Two strictly correlated electrons in a dot of 14 squares

In the continuous plane, the density ρ is constant on unit squares, listed with their lowest corners: A (1,0) 0.15, B (2,0) 0.25, C (3,0) 0.1, D (0,1) 0.1, E (1,1) 0.1, F (2,1) 0.25, G (3,1) 0.1, H (0,2) 0.1, J (1,2) 0.05, K (2,2) 0.2, L (3,2) 0.15, M (1,3) 0.05, P (2,3) 0.2, Q (3,3) 0.2. Pairs at distance d repel with w = 1/d. V is the least mean repulsion of any plan, a joint distribution of the 2 positions with density ρ.

Bounds on V are rounded outwards (lower ones down, upper ones up). Gaps come from the printed numbers.

With ∫rρ = (4.8, 3.9) and ∫r²ρ ≈ 23.53, the mean d² of a pair is at most about 2(23.53 − 38.25/2) = 8.81, which would need a fixed centre of mass. As w is falling and convex in d², V ≥ 0.336.

A plan on cell centres becomes a continuous one, with the same distances, when all particles slide together across their cells. This one gives V ≤ 0.395:
probability | cells | d² | repulsion, rounded
0.1 | AK | 5 | 0.447
0.05 | AL | 8 | 0.354
0.05 | BK | 4 | 0.500
0.2 | BP | 9 | 0.333
0.05 | CJ | 8 | 0.354
0.05 | CK | 5 | 0.447
0.05 | DG | 9 | 0.333
0.05 | DL | 10 | 0.316
0.05 | EL | 5 | 0.447
0.05 | EQ | 8 | 0.354
0.05 | FH | 5 | 0.447
0.05 | FM | 5 | 0.447
0.15 | FQ | 5 | 0.447
0.05 | GH | 10 | 0.316

For a lower bound, take any plan and round each coordinate up or down at random, independently and without bias, to a mesh of spacing h. That adds a variance of h²/6 on average, so if w″ ≤ κ the repulsion rises by at most κh²/6 for each pair and axis, or κh²/3 in all. Lowering 1/d to (3c² − d²)/(2c³) for d < c makes κ = 2/c³. Whatever the plan, each cell's weight goes equally to its corners, giving node occupations m. So for any potential u on the nodes, the rounded plan costs at least the mesh bound, Σmu + min(repulsion − Σu), minimized over all their configurations. For h = 1 and c = 2.8, with an optimal u rounded:
y = 0, x = 1, 2, 3, 4: m = 0.0375, 0.1, 0.0875, 0.025; u = 0.016, 0.055, 0.062, 0.023
y = 1, x = 0, 1, 2, 3, 4: m = 0.025, 0.0875, 0.1875, 0.175, 0.05; u = 0.016, 0.084, 0.161, 0.167, 0.09
y = 2, x = 0, 1, 2, 3, 4: m = 0.05, 0.0875, 0.15, 0.175, 0.0625; u = 0.033, 0.117, 0.213, 0.19, 0.107
y = 3, x = 0, 1, 2, 3, 4: m = 0.025, 0.05, 0.125, 0.1875, 0.0875; u = 0, 0.076, 0.144, 0.151, 0.083
y = 4, x = 1, 2, 3, 4: m = 0.0125, 0.0625, 0.1, 0.05; u = 0, 0.039, 0.046, 0.007
Rounded down, Σmu is 0.2323 and the minimum is 0.1092, with particles at (2, 1) and (3, 4).

Finer meshes, with upper bounds from sliding plans across cells of side h (the best of which stands for V in gap/V), give
h | nodes | c | mesh bound | κh²/3, rounded up | V ≥ | V ≤ | gap/V | time
1 | 23 | 2.8 | 0.341 | 0.031 | 0.310 | 0.395 | 23% | 0.01 s
1/2 | 73 | 2.7 | 0.3548 | 0.0085 | 0.3463 | 0.3719 | 7.0% | 0.02 s
1/3 | 151 | 2.6 | 0.3589 | 0.0043 | 0.3546 | 0.3696 | 4.1% | 0.05 s
1/4 | 257 | 2.6 | 0.3596 | 0.0024 | 0.3572 | 0.3683 | 3.0% | 0.1 s
1/6 | 553 | 2.5 | 0.3622 | 0.0012 | 0.3610 | 0.3675 | 1.8% | 0.6 s
1/8 | 961 | 2.5 | 0.3624 | 0.0007 | 0.3617 | 0.3671 | 1.5% | 2 s

Averages over the finest plan (uncertified):
one electron in | its partner's position | distance
A, around (1.5, 0.5) | (3.1, 2.7) | 2.8
B, around (2.5, 0.5) | (2.5, 3.2) | 2.8
C, around (3.5, 0.5) | (1.9, 2.5) | 2.6
D, around (0.5, 1.5) | (3.2, 2.1) | 2.8
E, around (1.5, 1.5) | (3.8, 2.6) | 2.7
F, around (2.5, 1.5) | (2.2, 3.3) | 2.7
G, around (3.5, 1.5) | (0.9, 2.3) | 2.8
H, around (0.5, 2.5) | (3.1, 1.6) | 2.8
J, around (1.5, 2.5) | (3.6, 0.9) | 2.7
K, around (2.5, 2.5) | (2.2, 0.3) | 2.6
L, around (3.5, 2.5) | (1.1, 1.2) | 2.8
M, around (1.5, 3.5) | (2.9, 1.1) | 2.8
P, around (2.5, 3.5) | (2.5, 0.7) | 2.8
Q, around (3.5, 3.5) | (2.1, 1.3) | 2.7